Nucleation of superconductivity in a film in a stepped magnetic field

The linearized Ginzburg–Landau operator H = −∂²/∂x² + (−i∂/∂y − A(x))² + V(x) acts in the continuum strip, with ∂ψ/∂x = ½ψ at x = 0 and ∂ψ/∂x = 0 at x = 4.5. The field B = A′ is 0.5 for 0 < x < 2, 1 for 2 < x < 3 and 2 for 3 < x < 4.5, and A(0) = 0. V is −0.5 for 3 < x < 4.5, and otherwise 0. Enclose E, the bottom of the spectrum.

Bounds are rounded outwards (lower ones down, upper ones up), and the least values of G and the parabolas' minima are rounded down. Gaps come from the printed numbers.

Here A = ½x, x − 1 and 2x − 4 in turn. For ψ = e^(iky)f(x), the potential for f is (A − k)² + V, with lowest level E(k).

From above, take f = 21 + 8x − 4x² on 0 < x < 3.5, and 0 elsewhere.
x | ∫f² | ∫f′² | ∫Af² | ∫A²f²
0 to 2 | 16846/15 | 128/3 | 8423/15 | 38438/105
2 to 3 | 3863/15 | 448/3 | 711/2 | 10681/21
3 to 3.5 | 214/15 | 488/3 | 1933/60 | 7697/105
The best k is ⟨A⟩ ≈ 0.6805, with energy 0.2543 + 0.6796 − 0.4631 + 0.1530 (the last from V and the boundary), so E ≤ 0.624.

At k = 0.6, for any continuous F, expanding ∫(f′ + Ff)² ≥ 0 bounds E(k) by the least of G = F′ − F² + (A − 0.6)² + V.
x | F | G | least
0 to 0.5 | −0.5 + 0.44x | 0.55 − 0.16x + 0.0564x² | 0.484
0.5 to 1 | −0.52 + 0.48x | 0.5696 − 0.1008x + 0.0196x² | 0.488
1 to 1.5 | −0.56 + 0.52x | 0.5664 − 0.0176x − 0.0204x² | 0.494
1.5 to 2 | −0.68 + 0.6x | 0.4976 + 0.216x − 0.11x² | 0.489
2 to 2.5 | −0.68 + 0.6x | 2.6976 − 2.384x + 0.64x² | 0.489
2.5 to 3 | −0.08 + 0.36x | 2.9136 − 3.1424x + 0.8704x² | 0.497
3 to 3.5 | 0.88 + 0.04x | 19.9256 − 18.4704x + 3.9984x² | 0.500
3.5 to 4 | 14.04 − 3.72x | −180.1816 + 86.0576x − 9.8384x² | 0.499
4 to 4.5 | 21.08 − 5.48x | −429.1864 + 212.6368x − 26.0304x² | 0.563
The boundary terms have the right sign, as F(0) = −0.5 ≥ −0.5 and F(4.5) = −3.58 ≤ 0, so E(0.6) ≥ 0.484, against an uncertified estimate of 0.562.

A ranges from 0 to 5, and beyond those k the potential only rises. In between, E(k) − k² is a minimum of functions linear in k, so it's concave and lies above its chords. Fine step potentials bound E(k) at each node:
k | E(k) ≥ | parabola below E back to the last node (rounded) | its minimum
0 | 0.840 | – | –
0.5 | 0.572 | k² − 1.0360k + 0.8400 | 0.572 at 0.5
0.6 | 0.561 | k² − 1.2100k + 0.9270 | 0.561 at 0.6
0.68 | 0.562 | k² − 1.2675k + 0.9615 | 0.559 at 0.634
0.9 | 0.602 | k² − 1.3982k + 1.0504 | 0.561 at 0.70
1.2 | 0.720 | k² − 1.7067k + 1.3280 | 0.602 at 0.9
2 | 1.079 | k² − 2.7513k + 2.5815 | 0.689 at 1.38
2.8 | 1.056 | k² − 4.8288k + 6.7365 | 0.907 at 2.41
3.4 | 0.788 | k² − 6.6467k + 11.8267 | 0.782 at 3.32
4 | 0.677 | k² − 7.5850k + 15.0170 | 0.633 at 3.79
5 | 1.498 | k² − 8.1790k + 17.3930 | 0.668 at 4.09
The weakest stretch, 0.6 to 0.68, gives E ≥ 0.559.

Finite elements at k = 0.63 give E ≤ 0.561402. Adding nodes where the bound is weakest, with each E(k) bounded to five places:
nodes | weakest k | lower | gap/max abs(B) | seconds
2 | 2.43 | −5.1 | 2.8 | 0.08
4 | 0.94 | −0.05 | 0.31 | 0.1
7 | 1.23 | 0.491 | 0.035 | 0.2
11 | 0.63 | 0.56076 | 3.2e-4 | 0.4
13 | 0.62 | 0.561334 | 3.4e-5 | 0.4
With 13 nodes, the parabolas stay above the unrounded upper bound outside [0.6, 0.64], so any minimizing k lies there.

At k = 0.63, ⟨x⟩ ≈ 1.20, ⟨(A − k)²⟩ ≈ 0.181 and E″ ≈ 1.2, and the regions hold 0.8564, 0.1355 and 0.0081 of the state (uncertified).